Lowest level of a hexomino with free and attractive walls

A · · B
C D E F

In the union of these 6 unit squares, a particle has the energy ∫|∇ψ|² + ∮αψ², so that ∂ψ/∂n + αψ = 0 on the boundary. Here α = −1 along the top of DE; and α = 0 (free, or Neumann) on every other wall. Bound the lowest eigenvalue λ, in the continuum. Also bound s = ∫ψ² over the wall with α = −1, for the normalized ground state.

Bounds are rounded outwards (lower ones down, upper ones up). Gaps and the bounds on s come from the printed numbers.

A constant ψ gives λ ≤ (−1×2)/6 = −1/3. Along a straight run of squares, the energy per unit probability is at least the lowest level of an interval with the same length and end coefficients.

direction | runs | length | α at the ends | level ≥
along x | A, B | 1 | 0, 0 | 0
along x | CDEF | 4 | 0, 0 | 0
along y | AC, BF | 2 | 0, 0 | 0
along y | D, E | 1 | −1, 0 | −1.440

No square's two runs are cheaper than D's, so slicing gives λ ≥ −1.44.

From above, try a piecewise bilinear ψ with these corner values:

 6  6  ·  6  6
 6  9 17  9  6
 7  8  9  8  7

Summed over A to F, ∫|∇ψ|² = (36 + 36 + 28 + 292 + 292 + 28)/6 = 356/3 and ∫ψ² = (1656 + 1656 + 2038 + 4294 + 4294 + 2038)/36 = 3994/9. The integral of ψ² is 1046/3 where α = −1. So λ ≤ −1035/1997 ≤ −0.5182.

Hersch's method gives each shared edge its own number p, and adds p∫ψ² over that edge to the energy on one side and −p∫ψ² on the other, which changes nothing in total. Each square then separates into intervals with these Robin coefficients at their ends (α at walls), and λ is at least the lowest square's level. The table gives each interval's two coefficients and its ground state, with rounded constants and coordinates measured within the square, and adds up the exact levels, each rounded down.

square | x ends: ground state | y ends: ground state | level ≥
A | (0, 0): 1 | (−0.6, 0): cosh(0.861(1−y)) | −0.742
B | (0, 0): 1 | (−0.6, 0): cosh(0.861(1−y)) | −0.742
C | (0, −0.9): cosh(1.12x) | (0, 0.6): cos(0.705y) | −1.247 + 0.497 = −0.750
D | (0.9, 0): cos(0.827(1−x)) | (0, −1): cosh(1.20y) | 0.684 − 1.440 = −0.756
E | (0, 0.9): cos(0.827x) | (0, −1): cosh(1.20y) | 0.684 − 1.440 = −0.756
F | (−0.9, 0): cosh(1.12(1−x)) | (0, 0.6): cos(0.705y) | −1.247 + 0.497 = −0.750

Hence λ ≥ −0.756, set by D and E. Subdividing tightens this. Each row below uses the optimal p on its grid for the lower bound, and Rayleigh–Ritz with piecewise biquadratic functions for the upper one. Graded parts grow as 1:3:5:… from both ends.

parts per side | numbers p | functions | lower | upper | gap/(−upper) | time
1 | 5 | 39 | −0.753 | −0.663 | 14% | 8 ms
2 equal | 34 | 125 | −0.715 | −0.675 | 5.9% | 10 ms
4 graded | 164 | 441 | −0.693 | −0.681 | 1.8% | 20 ms
8 graded | 712 | 1649 | −0.6856 | −0.6827 | 0.42% | 70 ms
16 graded | 2960 | 6369 | −0.68362 | −0.68289 | 0.11% | 0.3 s

If α = −1 is changed to β, the old ground state shows that the new level is at most −0.68289 + (β + 1)s.

β | lower | upper | hence
−1.5 | −1.5277 | −1.5248 | s ≤ 1.69
−1.1 | −0.8161 | −0.8145 | s ≤ 1.34
−0.9 | −0.5680 | −0.5669 | s ≥ 1.14
−0.5 | −0.23182 | −0.23155 | s ≥ 0.902

The best biquadratic trial state has s = 1.24.